Barta bounds for the 3sσ level of BeLi⁶⁺ at R = 1.2

An electron in ℝ³ has H = −½Δ − 4/r_A − 3/r_B in atomic units, with A and B fixed 1.2 apart. With ξ = (r_A+r_B)/1.2 and η = (r_B−r_A)/1.2, 3sσ is f(ξ)g(η), where f has 2 nodes and g has no node. We enclose its energy E without any integral.

Bounds are rounded outwards (lower ones down, upper ones up). Gaps come from the printed bounds.

For E = −(25/18)p², 2r_Ar_B(H−E) acts on fg as the sum of
X = −(ξ²−1)∂² − 2ξ∂ + p²(ξ²−1) − 8.4ξ and Y = −(1−η²)∂² + 2η∂ + p²(1−η²) − 1.2η.
X's third eigenvalue α and Y's lowest β grow with p and cancel at 3sσ, so α + β ≥ 0 at some p proves E ≥ −(25/18)p². Barta's inequality, applied between the nodes, keeps them within the ranges of Xf/f and Yg/g for trial functions with the right numbers of nodes. These ratios have poles unless Xf and Yg vanish at the nodes.

From below, take p = 1.165, t = (ξ−1)/(ξ+1) in [0,1), and f = (ξ+1)^(2.61) e^(−1.165ξ)h(t). Then Xf/f has the term (2.33×3.61 − 8.4)ξ ≥ 0.0113, and the rest is −8.6913 − 6.8121t − [t(1−t)²h″ + (1 − 1.44t − 4.22t²)h′]/h. Put h = (t−0.16)(t−0.497)exp(∫v dt) with v ≈ 0.0328 + 0.0283t, which makes Xf vanish at 0.16 and 0.497. That makes the rest
−0.4621 − 0.2170t + 0.2938t² − 0.0202t³ − 0.0003t⁴ − 0.0008t⁵,
whose turning and end values are −0.4621 at t = 0, −0.5032 at 0.38 and −0.4066 at 1. Adding the ξ term's 0.0113, α ≥ −0.492.
Put g = exp(∫v dη) with v = 0.63 + 0.29η. Then Yg/g = 1.3572 − 1.2η − 1.3572η² − (1−η²)(0.6869 + 0.3654η + 0.0841η²) + 2η(0.63 + 0.29η)
= 0.6703 − 0.3054η − 0.1744η² + 0.3654η³ + 0.0841η⁴,
whose turning and end values are 0.5200 at η = −1, 0.7434 at −0.41, 0.5133 at 0.63 and 0.6400 at 1. So β ≥ 0.513, α + β ≥ 0.021, and E ≥ −(25/18)(1.165)² ≥ −1.886. Here and below, coefficients are shown rounded, but each step and value uses the exact ones.

From above, take p = 1.156, and f = (ξ+1)^(2.633) e^(−1.156ξ)h(t). Then Xf/f has the term (2.312×3.633 − 8.4)ξ ≤ −0.000504, and the rest is −8.7205 − 6.9327t − [t(1−t)²h″ + (1 − 1.358t − 4.266t²)h′]/h. Put h = (t−0.1631)(t−0.5009)exp(∫v dt) with v ≈ 0.0506 − 0.0065t, which makes Xf vanish at 0.1631 and 0.5009. That makes the rest
−0.6435 + 0.0287t − 0.0462t² + 0.0009t³ + 0.0007t⁴ − (4×10⁻⁵)t⁵,
whose turning and end values are −0.6435 at t = 0, −0.6390 at 0.31 and −0.6595 at 1. Adding the ξ term's −0.000504, α ≤ −0.639.
Put g = exp(∫v dη) with v = 0.761 + 0.147η. Then Yg/g = 1.3363 − 1.2η − 1.3363η² − (1−η²)(0.7261 + 0.2237η + 0.0216η²) + 2η(0.761 + 0.147η)
= 0.6102 + 0.0983η − 0.3378η² + 0.2237η³ + 0.0216η⁴,
whose turning and end values are −0.0280 at η = −1, 0.6183 at 0.18, 0.5951 at 0.74 and 0.6160 at 1. So β ≤ 0.619, α + β ≤ −0.02, and E ≤ −(25/18)(1.156)² ≤ −1.8560.

At p = 1.165, α's floor −0.492 becomes −1.27 with the node 0.16 at 0.15, −3.68 with the node 0.16 at 0.17, −5.62 with the node 0.497 at 0.487 and −1.35 with the node 0.497 at 0.507. At p = 1.165, β's floor 0.513 becomes −0.62 without the coefficient 0.63 and −0.06 without the coefficient 0.29. Without (ξ+1)^(2.61), Xf/f would fall like −6.07ξ and give no bound.

Tuning p, the nodes and the polynomials in the two exponents, of the listed degrees in t and η, gives these bounds on E. It starts from a fit to the finite-difference results below. The slack is how far the floors lie under α and β at the true p.
degrees | lower | upper | gap/(−E) | slack under α, β | time
2, 0 | −2.16 | −1.72 | 24% | 4×10⁻⁵, 2 | 70 ms
2, 1 | −1.96 | −1.84 | 6.4% | 4×10⁻⁵, 0.6 | 70 ms
3, 2 | −1.877 | −1.859 | 0.96% | <10⁻⁶, 0.07 | 80 ms
3, 3 | −1.8666 | −1.8647 | 0.10% | <10⁻⁶, 0.007 | 70 ms
4, 4 | −1.86566 | −1.86537 | 0.016% | <10⁻⁶, 0.0008 | 80 ms
5, 6 | −1.865549 | −1.865535 | 0.00075% | <10⁻⁶, 5×10⁻⁵ | 90 ms
6, 8 | −1.86554232 | −1.86554138 | 5.0×10⁻⁵% | <10⁻⁶, 3×10⁻⁶ | 0.1 s

Finite differences, uncertified, give E ≈ −1.86554 and α = −β ≈ −0.5810, with f vanishing at t ≈ 0.162 and 0.500. At degree 2, the best Yg/g touches its floor at −1.00 (weight 0.15) and 0.65 (weight 0.85), the weights being the Lagrange multipliers of the search for the highest floor. As a distribution these have ⟨η⟩ = 0.40 and ⟨η²⟩ = 0.51, against the true 0.43 and 0.43.